Extended Bose–Hubbard model on the honeycomb lattice at fixed chemical potential: moment bootstrap

Each site of the infinite honeycomb lattice holds any number of bosons, n = b†b. A site has 3 neighbours.
H = −Σ_⟨ij⟩ (b_i†b_j + h.c.) + ½ Σ_⟨ij⟩ n_i n_j + 3 Σ n_i(n_i − 1) − 5 Σ n_i.
Bound e, the lowest energy per site over all particle numbers.

Bounds and proved ranges are rounded outwards (lower ends down, upper ends up). Gaps come from the rounded bounds.

For a first lower bound, dropping (b_i − b_j)†(b_i − b_j) ≥ 0 and n_i n_j ≥ 0 from every bond leaves 3n(n − 1) − 8n on each site. For n = 0, 1, 2, … this convex function starts 0, −8, −10, −6, 4, so e ≥ −10.

Trial states give the upper bounds −5.742 from a mean-field product with ⟨n⟩ = 1.31 and |⟨b⟩| = 1.03; −5.835 from a product of clusters of 4 sites.

The bootstrap works with the moments of a large periodic lattice's ground state, which stays a ground state when averaged over the space group, complex conjugation and the global phase. Let 1 be a neighbour of site 0, and average over the choices. Then
e = −5⟨n⟩ + 3⟨b†²b²⟩ − 3⟨b₀†b₁⟩ + ¾⟨n₀n₁⟩.
Minimizing this under constraints that the ground state obeys gives a lower bound. For any operators O, the matrix ⟨O†O′⟩ is positive (positivity), and ⟨[H, O]⟩ = 0 (stationarity). As no O can lower the energy, the matrix G(O, O′) = ½⟨O†[H, O′] + O′†[H, O]⟩ is positive too (stability). For example,
G(b, b) = 5⟨n⟩ − 6⟨b†²b²⟩ + 3⟨b₀†b₁⟩ − (3/2)⟨n₀n₁⟩
G(b†, b†) = −5 + (17/2)⟨n⟩ + 6⟨b†²b²⟩ − 3⟨b₀†b₁⟩ + (3/2)⟨n₀n₁⟩
G(n, n) = 3⟨b₀†b₁⟩
G(b², b²) = 4⟨b†²b²⟩ − 12⟨b†³b³⟩ + 6⟨b₀†²b₀b₁⟩ − 3⟨b₀†²b₁†b₀²b₁⟩
G(b†b², b†b²) = −⟨b†²b²⟩ − 13⟨b†³b³⟩ − 6⟨b†⁴b⁴⟩ + 6⟨b₀†²b₀b₁⟩ − (3/2)⟨b₀†²b₁†b₀²b₁⟩ + 3⟨b₀†³b₀²b₁⟩ − (3/2)⟨b₀†³b₁†b₀³b₁⟩
G(b†², b†²) = −8 + 62⟨n⟩ + 68⟨b†²b²⟩ + 12⟨b†³b³⟩ − 12⟨b₀†b₁⟩ + 12⟨n₀n₁⟩ − 6⟨b₀†²b₀b₁⟩ + 3⟨b₀†²b₁†b₀²b₁⟩
G(b, b†b²) = −⟨b†²b²⟩ − 6⟨b†³b³⟩ + 3⟨b₀†²b₀b₁⟩ − (3/2)⟨b₀†²b₁†b₀²b₁⟩

The first rung is positivity for the operators 1, b₀², b₀³, and b, b† and n on site 0 and its 3 neighbours. Later rungs add stationarity and stability, which grow with the moments in use, and these groups of operators with their adjoints (not counting any that the first rung has):
hops (24 operators): b_i†b_j, n_j on bonds with an end within one step
far (30 operators): b within three steps
two-step (18 operators): b_i†b_k for two-step paths that contain site 0
cubics (104 operators): b_i, n_i b_i, n_i b_j, b_i†b_j² on the hops' bonds
pairs (37 operators): b_i², b_i b_j there
quartics (55 operators): b_i†²b_i², b_i†²b_i b_j, n_i n_j there
integers: ⟨O†(n₀ − m)(n₀ − m − 1)O′⟩ is positive, for m = 0…3 and O of degree 2 or less
Each dual certificate is checked in interval arithmetic. Its residual is controlled by a priori bounds ⟨b†ᵏbᵏ⟩ ≤ 2.4, 3.2, 3.1, 2.7, … for k = 1, 2, …, which follow from G(bᵏ, bᵏ) ≥ 0.

Each row keeps the earlier constraints. Where there was a choice, the first column shows the gap that each candidate would leave, and the best was taken. Gaps to −5.835 are relative to the size of the best trial state's hopping energy, which is 3.21.
gap if added | added | moments | largest matrix | e ≥ | gap | seconds (other candidates excluded)
– | first rung | 7 | 5 | −8.067 | 70% | 0.03
– | stationarity and stability | 15 | 5 | −8.067 | 70% | 0.02
hops 15%, far 70%, two-step 41%, cubics 27%, pairs 70%, quartics 54%, integers 52% | hops | 159 | 29 | −6.318 | 15% | 0.1
far 15%, two-step 13%, cubics 10%, pairs 11%, quartics 9.1%, integers 15% | quartics | 390 | 84 | −6.127 | 9.1% | 0.9
far 9.1%, two-step 8.0%, cubics 7.9%, pairs 9.1%, integers 8.6% | cubics | 1637 | 84 | −6.090 | 7.9% | 13
far 7.6%, two-step 7.3%, pairs 7.9%, integers 7.7% | two-step | 1910 | 102 | −6.069 | 7.3% | 15
far 6.9%, pairs 7.3%, integers 7.1% | far | 2091 | 102 | −6.055 | 6.9% | 16
pairs 6.9%, integers 6.7% | integers | 2164 | 102 | −6.050 | 6.7% | 21
– | pairs | 2284 | 102 | −6.049 | 6.7% | 22
The last rung has 113 stationarity equations. Its gap is 10%* without quartics, 10% without stability, 8.7% without hops, 7.8% without cubics, 7.4% without two-step, 7.1% without far, 6.9% without stationarity, 6.9% without integers and still 6.7% without pairs. An asterisk means that the solver stalled short of the optimum, and the entry is the best that was certified with those constraints or some of them.

Some optimal moments of the first and last rungs follow. They are uncertified, and quantities at an optimum use their unrounded values. Extremizing a moment on the last rung, with the energy held below the best trial state's, proves a range for it. A dash marks a first-rung moment that isn't in e, or a range that wasn't calculated.
moment | first rung | last rung | proved range
⟨n⟩ | 1.47 | 1.33 | 1.20 to 1.44
⟨b†²b²⟩ | 0.68 | 0.90 | 0.62 to 1.10
⟨b₀†b₁⟩ | 1.47 | 1.11 | 0.89 to 1.20
⟨n₀n₁⟩ | 2.151 | 1.670 | –
⟨b†³b³⟩ | – | 0.240 | –
At the last optimum, G(b, b†b²)² ≤ G(b, b) G(b†b², b†b²) reads 0.616² ≤ 2.10 × 1.63. The density is strictly between 1 and 2, which excludes a Mott insulator of integer filling. In all, −6.049 ≤ e ≤ −5.835. Fitted to the last rung's moments, the operator A ≈ b₀ + 0.82n₀b₀ − 0.59 Σ_j b_j + 0.079n₀ Σ_j b_j − 0.11 Σ_j n_j b_j has ⟨A†A⟩ = 0.014 before rounding, against 1.3 for its first term alone, so its square is a nearly tight constraint.

With stationarity, stability, hops, quartics and cubics added, at other chemical potentials:
coefficient of Σ n | e ≥ | trial state's e | ⟨n⟩
−2 | −2.71 | −2.49 | 0.76 to 1.06
−7/2 | −4.25 | −4.00 | 0.96 to 1.26
−13/2 | −8.25 | −7.97 | 1.38 to 1.67
−8 | −10.72 | −10.42 | 1.59 to 1.87